Rotating before bounding: a compass model in a field on an open chain of five sites

Each site has a spin ½ with Pauli matrices X, Y, Z, and a string is a product of these. Enclose the lowest eigenvalue E₀ of
  (a) H = −2X₁X₂ − 2Z₂Z₃ − 2X₃X₄ − 2Z₄Z₅ − Z₁ − Z₂ − Z₃ − Z₄ − Z₅
  (b) H = −Z₁Z₂ − X₂X₃ − Z₃Z₄ − X₄X₅ − Y₁ − Y₂ − Y₃ − Y₄ − Y₅

Bounds, including intermediate ones, are rounded outwards (lower ones down, upper ones up). Percentages come from the rounded numbers as printed.

(a) A sum Σ aP of mutually anticommuting strings squares to Σ a², so it is at least −√(Σ a²). Splitting the terms into such groups,
  −2X₁X₂ − 2Z₂Z₃ ≥ −√(4 + 4) = −2√2
  −2X₃X₄ − 2Z₄Z₅ ≥ −√(4 + 4) = −2√2
  −Z₁ − Z₂ − Z₃ − Z₄ − Z₅ ≥ −5 (term by term)
and E₀ ≥ −5 − 4√2 ≥ −10.6569.

A unitary U = exp(iθG/2) keeps the spectrum but changes this bound, so G and θ can be chosen to improve it. A string P that anticommutes with G becomes U†PU = cP + i·sPG, where c = cos θ and s = sin θ. G = Y₁X₂ with c = 0.96, s = 0.28 sends
  −2X₁X₂ → −1.92X₁X₂ + 0.56Z₁, −2Z₂Z₃ → −1.92Z₂Z₃ + 0.56Y₁Y₂Z₃, −Z₁ → −0.96Z₁ − 0.28X₁X₂, −Z₂ → −0.96Z₂ + 0.28Y₁Y₂
and gives H′ = −2.2X₁X₂ − 0.4Z₁ − 1.92Z₂Z₃ + 0.56Y₁Y₂Z₃ − 2X₃X₄ − 2Z₄Z₅ − 0.96Z₂ + 0.28Y₁Y₂ − Z₃ − Z₄ − Z₅.
G = Y₃X₄ with c = 0.96, s = 0.28 sends
  −1.92Z₂Z₃ → −1.8432Z₂Z₃ − 0.5376Z₂X₃X₄, 0.56Y₁Y₂Z₃ → 0.5376Y₁Y₂Z₃ + 0.1568Y₁Y₂X₃X₄, −2X₃X₄ → −1.92X₃X₄ + 0.56Z₃, −2Z₄Z₅ → −1.92Z₄Z₅ + 0.56Y₃Y₄Z₅, −Z₃ → −0.96Z₃ − 0.28X₃X₄, −Z₄ → −0.96Z₄ + 0.28Y₃Y₄
and gives H″ = −2.2X₁X₂ − 0.4Z₁ − 1.8432Z₂Z₃ − 0.5376Z₂X₃X₄ + 0.5376Y₁Y₂Z₃ + 0.1568Y₁Y₂X₃X₄ − 2.2X₃X₄ − 0.4Z₃ − 1.92Z₄Z₅ + 0.56Y₃Y₄Z₅ − 0.96Z₂ + 0.28Y₁Y₂ − 0.96Z₄ + 0.28Y₃Y₄ − Z₅.

Grouping again,
  −0.4Z₁ + 0.28Y₁Y₂ ≥ −0.489
  −2.2X₁X₂ − 1.8432Z₂Z₃ − 0.5376Z₂X₃X₄ ≥ −2.92
  −0.96Z₂ + 0.5376Y₁Y₂Z₃ + 0.1568Y₁Y₂X₃X₄ ≥ −1.112
  −0.4Z₃ + 0.28Y₃Y₄ ≥ −0.489
  −2.2X₃X₄ − 1.92Z₄Z₅ ≥ −2.92
  −0.96Z₄ + 0.56Y₃Y₄Z₅ ≥ −1.112
  −Z₅ ≥ −1
so E₀ ≥ −10.042.

For an upper bound, use the original H and take these blocks side by side (unnormalized, with Z = 1 on ↑):
  4|↑↑⟩ + |↓↓⟩ on sites 1 and 2, with ⟨Z₁⟩ = ⟨Z₂⟩ = 15/17, ⟨X₁X₂⟩ = 8/17
  6|↑↑⟩ + |↓↓⟩ on sites 3 and 4, with ⟨Z₃⟩ = ⟨Z₄⟩ = 35/37, ⟨X₃X₄⟩ = 12/37
  |↑⟩ on site 5, with ⟨Z₅⟩ = 1
A term's mean is the product of its parts' means in the blocks. This gives ⟨H⟩ = −2·(8/17) − 2·(15/17)·(35/37) − 2·(12/37) − 2·(35/37) − 15/17 − 15/17 − 35/37 − 35/37 − 1 = −6169/629 ≤ −9.8076.

Hence −10.042 ≤ E₀ ≤ −9.8076, a gap of 2.4% of the trial energy's depth below the spectrum's mean (at 0). Numerically (uncertified) E₀ ≈ −9.8146, so the lower bound has 97% of the slack.

(b) Grouping the terms,
  −Z₁Z₂ − Y₂ − X₂X₃ ≥ −√(1 + 1 + 1) = −√3
  −Z₃Z₄ − Y₄ − X₄X₅ ≥ −√(1 + 1 + 1) = −√3
  −Y₁ − Y₃ − Y₅ ≥ −3 (term by term)
and E₀ ≥ −3 − 2√3 ≥ −6.4642.

G = X₁Z₂ with c = 0.6, s = −0.8 sends
  −Z₁Z₂ → −0.6Z₁Z₂ − 0.8Y₁, −X₂X₃ → −0.6X₂X₃ + 0.8X₁Y₂X₃, −Y₁ → −0.6Y₁ + 0.8Z₁Z₂, −Y₂ → −0.6Y₂ − 0.8X₁X₂
and gives H′ = 0.2Z₁Z₂ − 1.4Y₁ − 0.6X₂X₃ + 0.8X₁Y₂X₃ − Z₃Z₄ − X₄X₅ − 0.6Y₂ − 0.8X₁X₂ − Y₃ − Y₄ − Y₅.
G = X₄Z₅ with c = 0.6, s = 0.8 sends
  −Z₃Z₄ → −0.6Z₃Z₄ + 0.8Z₃Y₄Z₅, −X₄X₅ → −0.6X₄X₅ − 0.8Y₅, −Y₄ → −0.6Y₄ − 0.8Z₄Z₅, −Y₅ → −0.6Y₅ + 0.8X₄X₅
and gives H″ = 0.2Z₁Z₂ − 1.4Y₁ − 0.6X₂X₃ + 0.8X₁Y₂X₃ − 0.6Z₃Z₄ + 0.8Z₃Y₄Z₅ + 0.2X₄X₅ − 1.4Y₅ − 0.6Y₂ − 0.8X₁X₂ − Y₃ − 0.6Y₄ − 0.8Z₄Z₅.

Grouping again,
  −1.4Y₁ − 0.8X₁X₂ + 0.8X₁Y₂X₃ ≥ −1.8
  0.2Z₁Z₂ − 0.6Y₂ ≥ −0.633
  −0.6X₂X₃ − Y₃ − 0.6Z₃Z₄ ≥ −1.312
  −0.6Y₄ + 0.2X₄X₅ ≥ −0.633
  −0.8Z₄Z₅ + 0.8Z₃Y₄Z₅ − 1.4Y₅ ≥ −1.8
so E₀ ≥ −6.178.

For an upper bound, use the original H and start from the state with Y₁ = Y₂ = Y₃ = Y₄ = Y₅ = 1. Apply U in turn for
  G = Z₄X₅, c₁ = 15/17, s₁ = 8/17
  G = X₂Z₃, c₂ = 15/17, s₂ = 8/17
  G = X₁Z₂, c₃ = 12/13, s₃ = −5/13
  G = Z₃X₄, c₄ = 12/13, s₄ = −5/13
Only products of the fixed strings have nonzero means in the starting state, so ⟨Z₁Z₂⟩ = −s₃ = 5/13, ⟨X₂X₃⟩ = s₂c₃c₄ = 1152/2873, ⟨Z₃Z₄⟩ = −c₁s₄ = 75/221, ⟨X₄X₅⟩ = s₁ = 8/17, ⟨Y₁⟩ = c₃ = 12/13, ⟨Y₂⟩ = c₂c₃ = 180/221, ⟨Y₃⟩ = c₂c₄ = 180/221, ⟨Y₄⟩ = c₁c₄ = 180/221, ⟨Y₅⟩ = c₁ = 15/17. This gives ⟨H⟩ = −5/13 − 1152/2873 − 75/221 − 8/17 − 12/13 − 180/221 − 180/221 − 180/221 − 15/17 ≤ −5.8444.

Hence −6.178 ≤ E₀ ≤ −5.8444, a gap of 5.7% of the trial energy's depth below the spectrum's mean (at 0). Numerically E₀ ≈ −5.8818, so the lower bound has 89% of the slack.